Effective mass along ∇z from the ground state's density, in a hexagonal lattice with space group P6̄m2

In the infinite continuum, H = −∇² + (∇²√ρ)/√ρ has ground state √ρ, where

ρ = 1 − 0.2 C₁ − 0.25 C₂
C₁ = cos z
C₂ = [sin x − sin y − sin(x − y)] cos z

The coordinates are the phases of the reciprocal basis vectors, in which ∇² = ∂x² + ∂x∂y + ∂y² + 0.5∂z². For small k along ∇z the lowest band is φ|k|². Bound φ = m/m*, which is also a mean-field condensate's superfluid fraction at this density.

Bounds are rounded outwards (lower ones down, upper ones up). Percentages come from the printed numbers.

For periodic u, the state √ρ exp(iκ(z + u)) has energy κ²J, where J = ⟨ρ|∇(z + u)|²⟩ is a mean over the cell. The best u is exact to order κ², so φ = min J/0.5. Subdividing the cell proves 0.15 ≤ ρ ≤ 1.85, so φ ≥ 0.15. By Cauchy–Schwarz, any conserved current also gives a lower bound. A uniform one gives φ ≥ 1/⟨1/ρ⟩ ≥ 0.90, and straight streamlines (Leggett) the mean of each line's harmonic mean, φ ≥ 0.92. At fixed z, ρ averages to 1 − 0.2 cos z, so the best u(z) gives the harmonic mean of that, φ ≤ 0.980.

Any u has a residual r = ∇·ρ∇(z + u), and correcting it would lower J by exactly ⟨r (−∇·ρ∇)⁻¹ r⟩. Replacing ρ there by its extremes puts the minimum between J − R/0.15 and J − R/1.85, where R = ⟨r (−∇²)⁻¹ r⟩. These seven waves are needed, with −∇²f = tf:

wave | t | mean square
f₁ = sin z | 0.5 | 1/2
f₂ = [sin x − sin y − sin(x − y)] sin z | 1.5 | 3/4
f₃ = sin 2z | 2 | 1/2
f₄ = [sin x − sin y − sin(x − y)] sin 2z | 3 | 3/4
f₅ = [cos x + cos y + cos(x − y)] sin 2z | 3 | 3/4
f₆ = [cos(2x − y) + cos(x − 2y) + cos(x + y)] sin 2z | 5 | 3/4
f₇ = [cos 2x + cos 2y + cos(2x − 2y)] sin 2z | 6 | 3/4

∇z·∇C₁ = −0.5 f₁ and ∇z·∇C₂ = −0.5 f₂. So u = 0 has r = 0.1 f₁ + 0.125 f₂ and R = 0.1²×(1/2)/0.5 + 0.125²×(3/4)/1.5 ≈ 0.017813, giving 0.762 ≤ φ ≤ 0.981, which gains nothing from below. Next vary u in f₁ and f₂.

−∇·(C₁∇f₁) = (1/2) f₃
−∇·(C₂∇f₁) = (1/2) f₄
−∇·(C₁∇f₂) = f₄
−∇·(C₂∇f₂) = (3/4) f₃ − (3/4) f₅ + (5/4) f₆ − (3/4) f₇

With coefficients c₁ and c₂, J = 0.5 − 0.1 c₁ − 0.1875 c₂ + 0.25 c₁² + 1.125 c₂². Near its minimum, u = 0.2 f₁ + 0.08 f₂ has J ≈ 0.4822 and
r = 0.005 f₂ + 0.035 f₃ + 0.041 f₄ − 0.015 f₅ + 0.025 f₆ − 0.015 f₇.
Then R ≈ 0.000917 (its largest parts being 46% from f₄, 33% from f₃ and 10% from f₆), so 0.952 ≤ φ ≤ 0.964. The best u has the symmetry of ∇z·∇ρ, and all such waves up to a cutoff give:

symmetrized waves in u | J/0.5 ≤ | φ ≥ | φ ≤ | width/(1 − φ) | time
3 with t ≤ 1.5 | 0.965 | 0.951 | 0.964 | 34% | 1 ms
7 with t ≤ 3.5 | 0.9627 | 0.9596 | 0.9625 | 7.6% | 1 ms
18 with t ≤ 7.5 | 0.96210 | 0.96171 | 0.96207 | 0.95% | 9 ms
42 with t ≤ 13.5 | 0.962014 | 0.961967 | 0.962010 | 0.11% | 3 ms
98 with t ≤ 25.5 | 0.9620019 | 0.9619988 | 0.9620016 | 0.0074% | 10 ms
216 with t ≤ 45.5 | 0.96200103 | 0.96200088 | 0.96200102 | 0.00037% | 17 ms

So 1.03949993 ≤ m*/m ≤ 1.03950009. Second order in ρ − 1 gives 1 − 0.017813/0.5, which is provably too high, by about 6.2% of 1 − φ. Along ∇x, φ lies in [0.9832, 0.9833], so that direction is lighter.

Changing the modulation gives:

ρ | second order | certified φ
1 − 0.1 C₁ − 0.125 C₂ | 0.9911 | [0.9909, 0.9910]
1 − 0.25 C₂ | 0.9844 | [0.9837, 0.9838]
1 − 0.2 C₁ | 0.9800 | [0.9797, 0.9798]